Lower bounds from smaller clusters, for charges (+2, −1, −1, +1) of masses (5, 5, 1.5, 1)

Four point charges move in continuous three-dimensional space, with H = Σ pᵢ²/2mᵢ + Σᵢ<ⱼ qᵢqⱼ/rᵢⱼ and ħ = 1. Particles 1 to 4 have charges +2, −1, −1, +1 and masses 5, 5, 1.5, 1. E is the bottom of the spectrum, at zero total momentum. Labels such as 12 name groups of particles. Bound E by splitting H.

Bounds are rounded outwards (lower ones down, upper ones up). Gaps, and percentages of them, come from the printed numbers.

If H is split into pieces, E is at least the sum of their ground energies. An attraction −g/r with kinetic energy νk²/2, where the momentum k is conjugate to the separation, has the ground energy −g²/(2ν). An isolated pair has ν = 1/mᵢ + 1/mⱼ:
attracting pairs | g | ν | energy alone
12 | 2 | 0.4 | −5
13 | 2 | 13/15 | −30/13
24 | 1 | 1.2 | −5/12
34 | 1 | 5/3 | −0.3

Drop the repulsions (14, 23) and divide each particle's kinetic energy equally among its attractions. Rounded down, the pairs get ν₁₂ = 0.2; ν₁₃ = 13/30; ν₂₄ = 0.6; ν₃₄ = 5/6, so E ≥ −½[4/0.2 + 4/(13/30) + 1/0.6 + 1/(5/6)] ≥ −16.049. Better, particle 1 gives all to 12; 2 gives all to 12; 3 gives all to 13; 4 gives 0.5 to 24 and 0.5 to 34. Then ν₁₂ = 0.4; ν₁₃ = 2/3; ν₂₄ = ν₃₄ = 0.5, and E ≥ −½[4/0.4 + 4/(2/3) + 2 × 1/0.5] = −10.000.

At zero total momentum p₁ can be eliminated, and any combination Σcₙpₙ with cⱼ − cᵢ = 1 (and c₁ = 0) is conjugate to the separation of i and j. A semidefinite program picks
k₁₂ = p₂ + 0.346p₃ + 0.513p₄, ν₁₂ = 0.392
k₁₃ = 0.087p₂ + p₃ + 0.271p₄, ν₁₃ = 0.782
k₂₄ = −0.043p₂ + 0.064p₃ + 0.957p₄, ν₂₄ = 0.66
k₃₄ = 0.013p₂ − 0.22p₃ + 0.78p₄, ν₃₄ = 0.712
To three decimals, Σνk² is 0.399p₂² + 0.866p₃² + 1.198p₄² + 0.4p₂·p₃ + 0.399p₂·p₄ + 0.399p₃·p₄, and twice the kinetic energy is 0.4p₂² + 0.867p₃² + 1.2p₄² + 0.4p₂·p₃ + 0.4p₂·p₄ + 0.4p₃·p₄. Unrounded, the latter minus the former is positive semidefinite. So E ≥ −½[4/0.392 + 4/0.782 + 1/0.66 + 1/0.712] ≥ −9.120.

A triple can also keep part of a repulsion. Each takes a positive part of the kinetic form, which fixes its three ν (rounded here, with their shares of the isolated values; the rest of each is spent in triples that lack that pair). Its energy is at least inf (hφ)/φ for its Hamiltonian h and any φ > 0 (Barta). Here log φ is a polynomial of 255 terms in compactified distances, and Bernstein expansions verify the infimum. With optimized shares:
123: potential −1.62/r₁₂ − 1.5/r₁₃ + 1/r₂₃, with ν₁₂ = 0.3228 (81%), ν₁₃ = 0.5362 (62%), ν₂₃ = 0.5032 (58%). Its pair 12 alone would have −4.065, and the triple is above −4.4372.
124: potential −0.38/r₁₂ − 1/r₂₄ + 0.98/r₁₄, with ν₁₂ = 0.07709 (19%), ν₂₄ = 0.53383 (44%), ν₁₄ = 0.25777 (21%). Its pair 12 alone would have −0.9366, and the triple is above −0.9482.
134: potential −0.5/r₁₃ − 1/r₃₄ + 1.02/r₁₄, with ν₁₃ = 0.3273 (38%), ν₃₄ = 1.3091 (79%), ν₁₄ = 0.3273 (27%). Its pair 13 alone would have −0.3819, and the triple is above −0.3862.
No attraction goes to 234. So E ≥ −4.4372 − 0.9482 − 0.3862 ≥ −5.772.

From above, 200 correlated Gaussians give E ≤ −5.727, in ball arithmetic. Relative to that energy:
pieces | E ≥ | gap | seconds
pairs, equal shares | −16.049 | 180% | –
pairs, tuned shares | −10.000 | 75% | –
pairs, mixed momenta | −9.120 | 59% | 0.03
triples | −5.772 | 0.79% | 46
Thus −5.772 ≤ E ≤ −5.727, from the row for triples. Triples close 99% of the gap that pairs leave.

The rest is uncertified. The triples' own trial energies add up to −5.743, so up to about 64% of their gap comes from bounding them, and the rest from the splitting. With the repulsions dropped, the best triples would give about −9.01. In the Gaussian state the repulsion is 0.0133 (14) and 1.31 (23), or 39% of the pairs' gap of 3.393. Each triple's mean in that state exceeds its bound. The last column is the loss, relative to |E|, of the best splitting without that triple and its copies.
triple | mean | excess, over all copies | loss without it
123 | −4.4201 | 0.0171 | 31%
124 | −0.9331 | 0.0151 | 8.6%
134 | −0.3745 | 0.0117 | 7.2%

The relaxations' optimal ⟨1/r⟩, beside the Gaussian state's:
pairs | coupling | pairs' optimum | triples' optimum | Gaussians
12 | −2 | 5.10 | 4.9 | 4.90
13 | −2 | 2.56 | 1.5 | 1.48
14 | +2 | dropped | not resolved | 0.00664
23 | +1 | dropped | 1.3 | 1.31
24 | −1 | 1.52 | not resolved | 0.00664
34 | −1 | 1.40 | 0.033 | 0.00664